The mixture A₄B₃C in a one-dimensional trap, with contact forces

Four bosons A of mass 6, three bosons B of mass 1 and one particle C of mass 4 move in ℝ, each with p²/2m + ½mx² (ħ = ω = 1). A pair at distance r has V = −0.2δ(r) for AA, V = 0.2δ(r) for AB, V = −0.1δ(r) for AC, V = 0.2δ(r) for BB and V = 0.4δ(r) for BC. E is the ground-state energy.

Bounds, including those on the pairs' levels, are rounded outwards (lower ones down, upper ones up). The gap and percentages come from the printed numbers.

The total mass is 24 + 3 + 4 = 31. Post's identity makes H − 1/2 a sum of pair terms ½wp² + ½kr² + V, with k = mm′/31 and w = (m + m′)²/(31mm′). For gδ(r) the lowest level is η√(wk), where 2Γ(¾ − η/2)/Γ(¼ − η/2) = −γ and γ = g/(w³k)^¼.
pair | number | k | w | √(wk) | γ | η | level ≥
AA | 6 | 36/31 | 4/31 | 0.3871 | −0.8949 | −0.2229 | −0.0863
AB | 12 | 6/31 | 49/186 | 0.2258 | 0.8200 | 0.8421 | 0.1901
AC | 4 | 24/31 | 25/186 | 0.3226 | −0.48025 | 0.1718 | 0.0554
BB | 3 | 1/31 | 4/31 | 0.06452 | 2.192 | 1.1087 | 0.0715
BC | 3 | 4/31 | 25/124 | 0.1613 | 2.218 | 1.1119 | 0.1793
So E ≥ 0.5 − 6 × 0.0863 + 12 × 0.1901 + 4 × 0.0554 + 3 × 0.0715 + 3 × 0.1793 = 3.2374.

The internal kinetic energy of A₄ and B₃ can be reshared, since any normalized mix of pᵢ − P/N, pⱼ − P′/N′ and two species' relative momentum is conjugate to r, with P and P′ their total momenta. A share s from N bosons of total mass M gives like pairs w = 4s/M, and n unlike pairs √w = Σ√(s(N − 1)²/Mn) + √((M + M′)²/31MM′n). A gives 0.899 (was 24/31) to AA, 0.022 (was 3/31) to AB and 0.079 (was 4/31) to AC; B gives 0.669 (was 24/31) to AB, 0.135 (was 3/31) to BB and 0.196 (was 4/31) to BC (50 ms to optimize).
pair | w, rounded down | √(wk) | γ | η | level ≥
AA | 0.899 × 1/6 ≥ 0.14983 | 0.4171 | −0.8000 | −0.1221 | −0.0510
AB | [√(0.022 × 1/32) + √(0.669 × 1/9) + √(27/992)]² ≥ 0.21514 | 0.20406 | 0.95453 | 0.88057 | 0.1796
AC | [√(0.079 × 3/32) + √(49/744)]² ≥ 0.11743 | 0.3015 | −0.53144 | 0.1292 | 0.0389
BB | 0.135 × 4/3 ≥ 0.18000 | 0.07620 | 1.708 | 1.0402 | 0.0792
BC | [√(0.196 × 4/9) + √(49/1116)]² ≥ 0.25470 | 0.1813 | 1.862 | 1.0642 | 0.1929
Now E ≥ 0.5 − 6 × 0.0510 + 12 × 0.1796 + 4 × 0.0389 + 3 × 0.0792 + 3 × 0.1929 = 3.3211.

From above take exp(−½Σar²), with a = 2.1 for AA, 0.13 for AB, 1.1 for AC, 0.0072 for BB and 0.033 for BC. A pair has ⟨r²⟩ = (1/2)R and ⟨δ⟩ = 1/√(πR), where R is its resistance in a network of conductances a. Modes within A have stiffness 4 × 2.1 + 3 × 0.13 + 1 × 1.1 = 9.89 and within B have stiffness 4 × 0.13 + 3 × 0.0072 + 1 × 0.033 = 0.5746. Energies are rounded up.
pair | R | (1/4)a(1/m + 1/m′) | (1/4)kR | ⟨V⟩ | all such pairs
AA | 2/9.89 ≈ 0.2022 | 0.1750 | 0.0588 | −0.2509 | −0.1026
AB | (3/4)/9.89 + (2/3)/0.5746 + 1/1.657 ≈ 1.840 | 0.0380 | 0.0891 | 0.0832 | 2.5236
AC | (3/4)/9.89 + 1/4.493 ≈ 0.2984 | 0.1146 | 0.0578 | −0.1032 | 0.2768
BB | 2/0.5746 ≈ 3.481 | 0.0036 | 0.0281 | 0.0605 | 0.2766
BC | (2/3)/0.5746 + 1/1.2507 ≈ 1.9598 | 0.0104 | 0.0633 | 0.1613 | 0.7050
With the centre of mass, E ≤ 4.1794.

So 3.3211 ≤ E ≤ 4.1794. The gap 0.8583 is 24% of the trial state's Σ|⟨V⟩| = 3.58, and resharing closed 9% of Post's. Gaussians of the unrounded widths overshoot the reshared levels by totals of 0.2648 for AA, 0.2632 for AB, 0.0563 for AC, 0.0670 for BB and 0.1926 for BC, leaving 0.0144 for the trial state's extra kinetic energy and rounding. Whether E is above the free 4 stays open.

Changing only AB gives:
V for AB | A's share to AB | Post | reshared | upper
−0.2δ(r) | 0.091 | 0.568 | 0.613 | 1.832
0.1δ(r) | 0.018 | 2.846 | 2.941 | 3.654
0.4δ(r) | 0.035 | 3.743 | 3.798 | 5.134